Concavity in a coupling for the spin-1/2 XXZ model on a Möbius ladder of four rungs

The bonds ⟨ij⟩ are 1–2, 1–5, 1–8, 2–3, 2–6, 3–4, 3–7, 4–5, 4–8, 5–6, 6–7, 7–8. H = Σ J [Δ SᵢᶻSⱼᶻ − SᵢˣSⱼˣ − SᵢʸSⱼʸ], in the sector whose total Sᶻ is N below its maximum. Bound the lowest eigenvalue E(Δ) over the whole range given, and at its midpoint the ground-state mean O of dH/dΔ, which is Σ J SᵢᶻSⱼᶻ.
  (a) N = 4; J = 4; 3 ≤ Δ ≤ 5
  (b) N = 4; J = 4; 0 ≤ Δ ≤ 2
  (c) N = 4; J = 4; 1 ≤ Δ ≤ 3

Bounds are rounded outwards (lower ones down, upper ones up). Percentages come from the rounded numbers as printed.

(a) No off-diagonal element is positive, so by Perron–Frobenius some ground state is nonnegative and has every symmetry. Up to the site permutations (1 2 3 4 5 6 7 8) and (1 3)(4 8)(5 7), and flipping all spins, the amplitudes (with their weights) are ψ₁ on ↓↓↓↓↑↑↑↑ (8), ψ₂ on ↓↓↓↑↓↑↑↑ (16), ψ₃ on ↓↓↓↑↑↓↑↑ (16), ψ₄ on ↓↓↑↓↑↓↑↑ (16), ψ₅ on ↓↓↑↓↑↑↓↑ (8), ψ₆ on ↓↓↑↑↓↓↑↑ (4), ψ₇ on ↓↑↓↑↓↑↓↑ (2). The weight w counts the configurations that share an amplitude. H is symmetric for the squared norm Σ wψ², and ⟨H⟩ = Σ wψ(Hψ)/Σ wψ². On the amplitudes, H acts as
  (Hψ)₁ = −4ψ₁ − 4ψ₂ − 4ψ₅
  (Hψ)₂ = −2ψ₁ − 4ψ₃ − 4ψ₄ − 2ψ₅
  (Hψ)₃ = −4ψ₂ − 4ψ₃ − 4ψ₄
  (Hψ)₄ = −4ψ₂ − 4ψ₃ − 4Δψ₄ − 4ψ₅ − 2ψ₆ − 2ψ₇
  (Hψ)₅ = −4ψ₁ − 4ψ₂ − 8ψ₄ + (−4 − 8Δ)ψ₅
  (Hψ)₆ = −8ψ₄ + 4Δψ₆
  (Hψ)₇ = −16ψ₄ − 4Δψ₇

For any positive ψ, the lowest level is a weighted average of the entry-by-entry ratios Hψ/ψ, as the overlap of ψ with that nonnegative ground state shows. So the least ratio is a lower bound (Barta). Barta's bound at the two ends:
  at Δ = 3, ψ = (9, 6, 3, 14, 51, 3, 12) gives Hψ = (−264, −188, −92, −438, −1600, −76, −368) and E ≥ −1600/51 ≥ −31.38
  at Δ = 5, ψ = (6, 4, 2, 11, 59, 2, 7) gives Hψ = (−276, −182, −68, −498, −2724, −48, −316) and E ≥ −2724/59 ≥ −46.17
A minimum of linear functions is concave, so in between E lies above the chord through these bounds: E ≥ −9.195 − 7.395Δ.

The trial state (2, 1, 0, 3, 14, 0, 2) gives
  E ≤ [−1088 − 704 − 3072 − 10304 − 192 + (−576 − 12544 − 32)Δ]/(32 + 16 + 144 + 1568 + 8) = (−15360 − 13152Δ)/1768,
so −38.775 ≤ E(4) ≤ −38.44. The midpoint's ground state is a trial state at both ends, so E(midpoint ± s) ≤ E(midpoint) ± sO. Thus (−46.17 + 38.44) ≤ O ≤ (−38.44 + 31.38), or −7.730 ≤ O ≤ −7.060. Numerically (uncertified) E(4) ≈ −38.557 and O ≈ −7.419, so the range is 9.0% of |O|.

(b) Now
  (Hψ)₁ = −4ψ₁ − 4ψ₂ − 4ψ₅
  (Hψ)₂ = −2ψ₁ − 4ψ₃ − 4ψ₄ − 2ψ₅
  (Hψ)₃ = −4ψ₂ − 4ψ₃ − 4ψ₄
  (Hψ)₄ = −4ψ₂ − 4ψ₃ − 4Δψ₄ − 4ψ₅ − 2ψ₆ − 2ψ₇
  (Hψ)₅ = −4ψ₁ − 4ψ₂ − 8ψ₄ + (−4 − 8Δ)ψ₅
  (Hψ)₆ = −8ψ₄ + 4Δψ₆
  (Hψ)₇ = −16ψ₄ − 4Δψ₇

Barta's bound at the two ends:
  at Δ = 0, ψ = (27, 25, 22, 33, 45, 19, 37) gives Hψ = (−388, −364, −320, −480, −652, −264, −528) and E ≥ −14.56
  at Δ = 2, ψ = (10, 8, 5, 16, 43, 4, 16) gives Hψ = (−244, −190, −116, −392, −1060, −96, −384) and E ≥ −1060/43 ≥ −24.66
The chord gives E ≥ −14.56 − 5.05Δ.

The trial state (5, 4, 3, 7, 14, 2, 8) gives
  E ≤ [−3680 − 4992 − 2688 − 11648 − 16576 − 448 − 1792 + (−3136 − 12544 + 64 − 512)Δ]/(200 + 256 + 144 + 784 + 1568 + 16 + 128) = (−41824 − 16128Δ)/3096,
so −19.610 ≤ E(1) ≤ −18.71. The ends then give (−24.66 + 18.71) ≤ O ≤ (−18.71 + 14.56), or −5.950 ≤ O ≤ −4.150. Numerically E(1) ≈ −18.731 and O ≈ −5.110, so the range is 35% of |O|.

(c) Now
  (Hψ)₁ = −4ψ₁ − 4ψ₂ − 4ψ₅
  (Hψ)₂ = −2ψ₁ − 4ψ₃ − 4ψ₄ − 2ψ₅
  (Hψ)₃ = −4ψ₂ − 4ψ₃ − 4ψ₄
  (Hψ)₄ = −4ψ₂ − 4ψ₃ − 4Δψ₄ − 4ψ₅ − 2ψ₆ − 2ψ₇
  (Hψ)₅ = −4ψ₁ − 4ψ₂ − 8ψ₄ + (−4 − 8Δ)ψ₅
  (Hψ)₆ = −8ψ₄ + 4Δψ₆
  (Hψ)₇ = −16ψ₄ − 4Δψ₇

Barta's bound at the two ends:
  at Δ = 1, ψ = (20, 17, 13, 29, 56, 11, 32) gives Hψ = (−372, −320, −236, −546, −1052, −188, −592) and E ≥ −546/29 ≥ −18.83
  at Δ = 3, ψ = (9, 6, 3, 14, 51, 3, 12) gives Hψ = (−264, −188, −92, −438, −1600, −76, −368) and E ≥ −1600/51 ≥ −31.38
The chord gives E ≥ −12.555 − 6.275Δ.

The trial state (3, 2, 1, 4, 12, 1, 4) gives
  E ≤ [−1632 − 1600 − 448 − 4480 − 9600 − 128 − 512 + (−1024 − 9216 + 16 − 128)Δ]/(72 + 64 + 16 + 256 + 1152 + 4 + 32) = (−18400 − 10352Δ)/1596,
so −25.105 ≤ E(2) ≤ −24.5. The ends then give (−31.38 + 24.5) ≤ O ≤ (−24.5 + 18.83), or −6.880 ≤ O ≤ −5.670. Numerically E(2) ≈ −24.532 and O ≈ −6.381, so the range is 19% of |O|.